Ground-state conditions on ⟨Z⟩ for the spin-1/2 anisotropic XY model in a field on the pendant-spin honeycomb lattice, J = (1, 1), η = 0.25, h = 1.5

Spins 1/2 with Pauli matrices X, Y, Z sit on the infinite honeycomb lattice with one extra site hanging from every site. Its 2D cell has four sites (A1, A2, B1, B2), and A2(−1,0) is A2 shifted by (−1,0) cells. Each cell's five bonds form two symmetry classes:
class 1, J₁ = 1: A1–A2, A1–A2(−1,0), A1–A2(0,−1) (making a connected net)
class 2, J₂ = 1: A1–B2, A2–B1 (to the pendant sites, making dimers)
H = Σ J (XᵢXⱼ + η YᵢYⱼ) − h Σ Zᵢ counts each bond once, with η = 0.25 and h = 1.5. Bound m(B), the mean of ⟨Z⟩ over the B sites, from both sides, for every periodic state that has the least energy per site, e.

Bounds and ranges are rounded outwards (lower ends down, upper ends up). Widths and percentages come from the printed numbers.

Let x₁, x₂ be the means of ⟨XX⟩ over each class, y₁, y₂ those of ⟨YY⟩ over each class and m(A), m(B) those of ⟨Z⟩ over each letter's sites. Then e = 0.75 x₁ + 0.5 x₂ + 0.1875 y₁ + 0.125 y₂ − 0.75 m(A) − 0.75 m(B). A ground state is stationary, ⟨[H, O]⟩ = 0 for any local O. It is also stable, ⟨P†[H, P]⟩ ≥ 0, as no local operator P can lower its energy (Bratteli–Kishimoto–Robinson). Both conditions are linear in the state, so they survive averaging over symmetries.

Call B1 site 0 and its neighbour A2 site 1. Then
  [H, X₀]/2i = −1.5 Y₀ − 0.25 Z₀Y₁
  [H, Y₀]/2i = 1.5 X₀ + Z₀X₁
For P = aX₀ + ibY₀, stability reads a²(1.5 m(B) − 0.25 y₂) + 2ab(−1.5) + b²(1.5 m(B) − x₂) ≥ 0 for all real a and b. In particular a = ±b gives 3m(B) − 0.25 y₂ − x₂ − 3 ≥ 0 and 3m(B) − 0.25 y₂ − x₂ + 3 ≥ 0.
Stationarity of Y₀X₁, with equivalent strings merged and A1 as site 2, is
  m(B) − 0.25 m(A) + 1.5 x₂ − 1.5 y₂ − 0.75 ⟨Y₀Z₁Y₂⟩ = 0.

Any state bounds e from above. These repeat a unit along the given cell vectors, perhaps with commuting or disjoint gates on top, so that interval arithmetic can evaluate them on the infinite lattice.
optimized unit | repeated by | e ≤
four unentangled spins | (1,0) (0,1) | −1.8092
four spins with 5 commuting gates exp(−iθSᶻSᶻ), one a bond, in local axes | (1,0) (0,1) | −1.8103
one 16-site cluster | (2,0) (0,2) | −1.8102
one 16-site cluster joined by two 4-site gates | (2,0) (0,2) | −1.8103

The matrix ⟨P†Q⟩ over any list of operators is positive semidefinite in every state. A ground state averaged over symmetries keeps its energy, so entries can be equated under translations and 12 point operations, and many vanish or coincide by spin symmetries and time reversal. Optimizing over the remaining entries, or moments, is a semidefinite program, whose dual certificate is verified in interval arithmetic. Lists are centred on A1 and B1, with 1 included, and reach is the sum of an operator's sites' distances from the centre, in bonds. This positivity uses X, Y, Z to reach 3 (87+42); H's own bond strings to reach 3 (26+8); other Pauli strings on bonds to reach 3 (91+28); products of spins two steps apart to reach 2 (135+27). Stability uses X, Y, Z to reach 3 (87+42); bond strings to reach 1 (36+9). The equations come from those short products O of two listed operators whose commutator needs no new moment. Each row minimizes and maximizes m(B), and also e where no trial energy is assumed.
row | constraints | moments | equations | m(B) | width, of the possible 2 | e | seconds for m(B)
1 | positivity, and e at most the unentangled state's | 1076 | 0 | 0.822 to 0.888 | 3.3% | ≥ −1.8110 | 3
2 | positivity, and e at most the best trial state's | 1076 | 0 | 0.836 to 0.876 | 2.0% | ≥ −1.8110 | 3
3 | positivity and stationarity, with no trial state | 1076 | 64 | −0.941 to 0.941 | 94% | −1.8109 to 1.8109 | 2
4 | row 3, and stability for P on one site | 1076 | 64 | 0.853 to 0.941 | 4.4% | −1.8109 to −1.5322 | 3
5 | row 3, and stability for sums of one-site operators | 1162 | 85 | 0.855 to 0.935 | 4.0% | −1.8109 to −1.6018 | 4
6 | row 5, with bond strings in those sums | 1433 | 133 | 0.856 to 0.933 | 3.9% | −1.8109 to −1.6203 | 7
7 | row 6 without stationarity | 1433 | 0 | 0.855 to 0.936 | 4.1% | −1.8109 to −1.6101 | 6
8 | row 6, and e at most the best trial state's | 1433 | 133 | 0.856 to 0.859 | 0.15% | ≥ −1.8109 | 7
9 | row 8 with longer lists | 3376 | 268 | 0.856 to 0.859 | 0.15% | ≥ −1.8106 | 72

Row 9 takes X, Y, Z to reach 4 (150+87); H's own bond strings to reach 5 (62+26); three-spin products to reach 2 (162+0) for positivity and X, Y, Z to reach 4 (150+87) for stability. The trial energy alone (row 2) leaves a window of 0.04, stability and stationarity alone (row 6) leave 0.077, and together (row 8) they leave 0.003. With no wavefunction at all, the conditions prove e ≤ −1.6203, which is weaker than even the unentangled state.

The rows' certificates aren't printed. Row 9 gives the best lower bound on e, and a trial state the best upper one. So −1.8106 ≤ e ≤ −1.8103. Diagonalizing 16 sites with periods (2,−2) (1,1) gives an uncertified −1.8104.
The result is 0.856 ≤ m(B) ≤ 0.859, from row 8. The unentangled state has 0.856, and the best trial state has 0.857. Row 8 also bounds other symmetry-averaged means:
mean | proved range
x₁ | −0.822 to −0.814
x₂ | −0.477 to −0.473
y₁ | −0.032 to −0.010
XX on A1–B1 (2 steps apart) | 0.462 to 0.468
XX on A1–A1(1,0) (2 steps apart) | 0.815 to 0.824
XX on A1–A2(1,−1) (3 steps apart) | −0.825 to −0.814

At other fields, row 6 needs no trial state to give:
h | m(B) | e | width of e's range, relative to its lower end
0.5 | 0.170 to 0.667 | −1.3320 to −0.6921 | 48%
1 | 0.706 to 0.853 | −1.5273 to −1.1250 | 26%
2 | 0.930 to 0.969 | −2.1659 to −2.0973 | 3.2%
2.5 | 0.972 to 0.984 | −2.5911 to −2.5778 | 0.51%
3.5 | 0.993 to 0.994 | −3.5542 to −3.5536 | 0.017%